Zero-point energy of FTeCl with the exact kinetic energy

In FTeCl, let ρ₁ and ρ₂ be the vectors from the central Te to F and Cl, in units of 1.918 and 2.336 Å, and θ the angle between them. Put uᵢ = 1/|ρᵢ|, zᵢ = 1 − uᵢ and d = cos θ + 0.13. With the commonest isotopes and the centre of mass removed, in cm⁻¹,

H = −0.2412∇₁² − 0.08834∇₂² − (0.1878∇₁ + 0.1542∇₂)² + V₁ + V₂ + (0.2412u₁² + 0.08834u₂²)(54300d² + 11200d³) + W,
V₁ = 333000z₁² − 454000z₁³ + 20000000z₁⁶,
V₂ = 309000z₂² − 489000z₂³ + 40000000z₂⁶,
W = 36000z₁z₂ + 2900z₁u₁d + 3800z₂u₂d.

The potential was fitted to B3LYP/def2-TZVPP gradients near equilibrium, except for the sixth powers, which were added to keep each Vᵢ above most of its quadratic term. The rounded numbers define H. Bound the lowest of its levels E₀ ≤ E₁ ≤ … with zero angular momentum. All claims are about this model, not about experiment.

Bounds, including any figure marked "at least", are rounded outwards (lower ones down, upper ones up), and the coefficients of inequalities in the safe direction. Gaps and percentages come from the printed bounds.

Three steps lead to a solvable operator below H. The term with the sum of gradients is the central Te atom's kinetic energy, which is nonnegative and is dropped. By Sturm's theorem V₁ ≥ 272000z₁² and V₂ ≥ 255000z₂². And completing squares, 36000z₁z₂ ≥ −14200z₁² − 22900z₂², 2900z₁u₁d ≥ −1820z₁² − 4800·0.2412u₁²d² and 3800z₂u₂d ≥ −8520z₂² − 4800·0.08834u₂²d².

At zero angular momentum ψ depends only on the lengths ρᵢ and on c = cos θ, and on ρ₁ρ₂ψ each −∇ᵢ² acts as −∂²/∂ρᵢ² + uᵢ²L², with L² = −∂_c(1 − c²)∂_c. What is left therefore separates, since both bonds see the same angular operator L² + 49500d² + 11200d³. Its lowest levels λ are at least 219.79, 659.65 and 1098.17, as found in Legendre polynomials with the potential among high degrees replaced by its minimum.

Each bond is then a Kratzer problem k(−∂²/∂ρ² + λu²) + Dz², with levels D(1 − g/n²) for g = D/k and n = v + ½ + √(g + λ + ¼), v = 0, 1, …. For Te–F, k = 0.2412 and D = 272000 − 14200 − 1820 = 255980, so g ≈ 1061280 and the lowest has n − √g ≈ 0.606791 and an energy of at least 301.28. For Te–Cl, k = 0.08834 and D = 255000 − 22900 − 8520 = 223580, so g ≈ 2530900 and the lowest has n − √g ≈ 0.569155 and an energy of at least 159.89. Adding the two bonds' energies at the same λ, for quanta (v₁, v₂, angular), gives E₀ ≥ 461.17 from (0, 0, 0), E₁ ≥ 605.82 from (0, 0, 1), E₂ ≥ 741.68 from (0, 1, 0) and E₃ ≥ 749.94 from (0, 0, 2) (200 ms).

That bound on E₀ is 109.5 under the best upper bound below, or 19% of E₀. In the best trial state below (uncertified), the central atom's kinetic energy accounts for 44.6 of it, the lowered stretching curves for 42.9 and the cross terms for 20.3; the other 1.7 is gained by relaxing the state.

Now take ρ₁^1098.2 exp(−1097ρ₁) ρ₂^1661.3 exp(−1660ρ₂) (1 − cos θ)^119(1 + cos θ)^92 times a polynomial in ρ₁, ρ₂ and cos θ. All integrals are rational multiples of its norm (4.1 s). The Ritz energy ε is an upper bound, and with E₁ ≥ 605.82 and the variance σ², Temple's lower bound is ε − σ²/(605.82 − ε), provided that the denominator is positive.

degree | functions | ε | σ² | Temple's bound | gap/E₀
0 | 1 | 572.0 | 857.8 | 546.6 | 4.5%
2 | 10 | 570.9 | 176.9 | 565.7 | 0.91%
4 | 35 | 570.692 | 1.627 | 570.645 | 0.0082%
6 | 84 | 570.69117 | 0.01338 | 570.69078 | 6.8×10⁻⁵%
8 | 165 | 570.691158 | 0.0001959 | 570.691152 | 1.1×10⁻⁶%

So 570.691152 ≤ E₀ ≤ 570.691158 for FTeCl. The harmonic frequencies of this H are 607.33, 373.16 and 163.81, and half their sum, 572.15, is too high by at least 1.4. The best state has ⟨z₁⟩ = 0.00196, ⟨z₂⟩ = 0.00129 and ⟨d⟩ = −0.0011, uncertified.

Gaps and ratios use the printed bounds unless stated. Intermediate decimals and uncertified values are each rounded from full precision. The final lower bound is the row of degree 8.